An exciton in a spherical nanocrystal with an ionized donor

An electron (1) and a hole (2) have the mass ratio m₂/m₁ = 4. In excitonic units, without image forces, H = −0.4∇₁² − 0.1∇₂² − 2/r₁ + 2/r₂ − 1/r₁₂, in the continuum ball r < 0.5, with ψ = 0 at its wall. Enclose E, the lowest L = 0 level.

Bounds are rounded outwards (lower ones, floors and orbital energies down, and upper ones and Ritz values up). Gaps and differences come from the printed numbers.

With T₁ and T₂ the kinetic terms, 0.2T₁ + 0.01T₂ − 1/r₁₂ is hydrogen-like with 1/μ = 0.162, so it's at least −μ/2 ≥ −3.09. The rest, with 0.8T₁ and 0.99T₂, has independent particles. Their orbitals, bounded by local energies and named as in hydrogen, put floors under the first levels. The last column is an estimate from above, from the largest basis below.
level | orbitals | their energies | floor | Ritz value
1 | 1s 1s | 2.05, 12.26 | 11.22 | 14.27
2 | 1s 2s | 2.05, 26.97 | 25.93 | 28.74
3 | 2p 2p | 18.30, 15.05 | 30.26 | 36.14
4 | 2s 1s | 37.74, 12.26 | 46.91 | 50.31
5 | 1s 3s | 2.05, 48.43 | 47.39 | 53.93
Given a floor ρ under level 2, Temple's inequality is E ≥ ⟨H⟩ − variance/(ρ − ⟨H⟩) for ⟨H⟩ < ρ. Lehmann's method optimizes it, and can use any later floor that exceeds the previous level's Ritz value, as at levels 2, 3 and 4.

Let x₁, x₂ and x₁₂ be the distances in units of the radius. Trial functions are (1 − x₁)(1 − x₂) times a polynomial Q in them.
Q = 1 has, in the unit ball, ⟨−½∇₁²⟩ = 5, ⟨−½∇₂²⟩ = 5, ⟨1/x₁⟩ = 5/2, ⟨1/x₂⟩ = 5/2 and ⟨1/x₁₂⟩ = 25/14. In H these count 3.2, 0.8, −4, 4 and −2 times. So ⟨H⟩ ≈ 16.000 + 4.000 − 10.000 + 10.000 − 3.571, and E ≤ 16.43. With variance 133.4, Temple subtracts 133.4/9.501: E ≥ 2.3, which is weaker than level 1's floor.
Q = 2 − x₁ + 4x₂ − x₁₂ has ⟨−½∇₁²⟩ = 60324/11609, ⟨−½∇₂²⟩ = 134343/23218, ⟨1/x₁⟩ = 32066/11609, ⟨1/x₂⟩ = 23021/11609 and ⟨1/x₁₂⟩ = 42137/23218. So ⟨H⟩ ≈ 16.6282 + 4.6289 − 11.0487 + 7.9321 − 3.6297, and E ≤ 14.52. With variance 18.80, Temple subtracts 18.80/11.42: E ≥ 12.86.
Q = 2 + 21x₂ − 2x₁₂ − x₁² − 5x₁x₂ − 8x₂² − 2x₂x₁₂ + x₁₂² has ⟨−½∇₁²⟩ ≈ 5.20119, ⟨−½∇₂²⟩ ≈ 5.67565, ⟨1/x₁⟩ ≈ 2.79265, ⟨1/x₂⟩ ≈ 1.96778 and ⟨1/x₁₂⟩ ≈ 1.78967. So ⟨H⟩ ≈ 16.644 + 4.541 − 11.171 + 7.871 − 3.579, and E ≤ 14.31. With variance 4.512, Temple subtracts 4.512/11.62: E ≥ 13.91.

All Q up to a given degree, with gaps relative to ⟨1/r₁₂⟩ ≈ 3.61:
degree | functions | level whose floor is used | Lehmann lower | Ritz upper | relative gap | seconds, given the integrals
0 | 1 | 2 | 2 | 16.5 | 4.0 | 0.006
1 | 4 | 2 | 12.8 | 14.51 | 0.47 | 0.01
2 | 10 | 2 | 14.09 | 14.299 | 0.058 | 0.01
3 | 20 | 4 | 14.2616 | 14.2663 | 0.0013 | 0.02
4 | 35 | 4 | 14.26413 | 14.26482 | 1.9e-4 | 0.02
5 | 56 | 4 | 14.264605 | 14.2646745 | 1.9e-5 | 0.02
7 | 120 | 4 | 14.2646637 | 14.26466819 | 1.2e-6 | 0.03
9 | 220 | 4 | 14.26466728 | 14.26466806 | 2.2e-7 | 0.08
The first of these printed bounds to beat the floor 11.22 is at degree 1.

At degree 5, keeping only some powers of x₁₂, with the best Ritz value standing for E:
powers | functions | Lehmann | Ritz | E − Lehmann | Ritz − E
0 only | 21 | 14.02 | 14.365 | 0.24 | 0.10
0, 2, 4 | 34 | 14.179 | 14.278 | 0.086 | 0.013
0, 1 | 36 | 14.244 | 14.2695 | 0.021 | 0.0048

The best function's kinetic energies are 16.70 and 4.598, and the central charge contributes −11.20 and 7.772 (uncertified). As the radius varies:
radius | lower | upper
0.3 | 46.8056 | 46.8057
0.4 | 24.3987 | 24.3988
0.5 | 14.2646 | 14.2647
0.6 | 8.8910 | 8.8911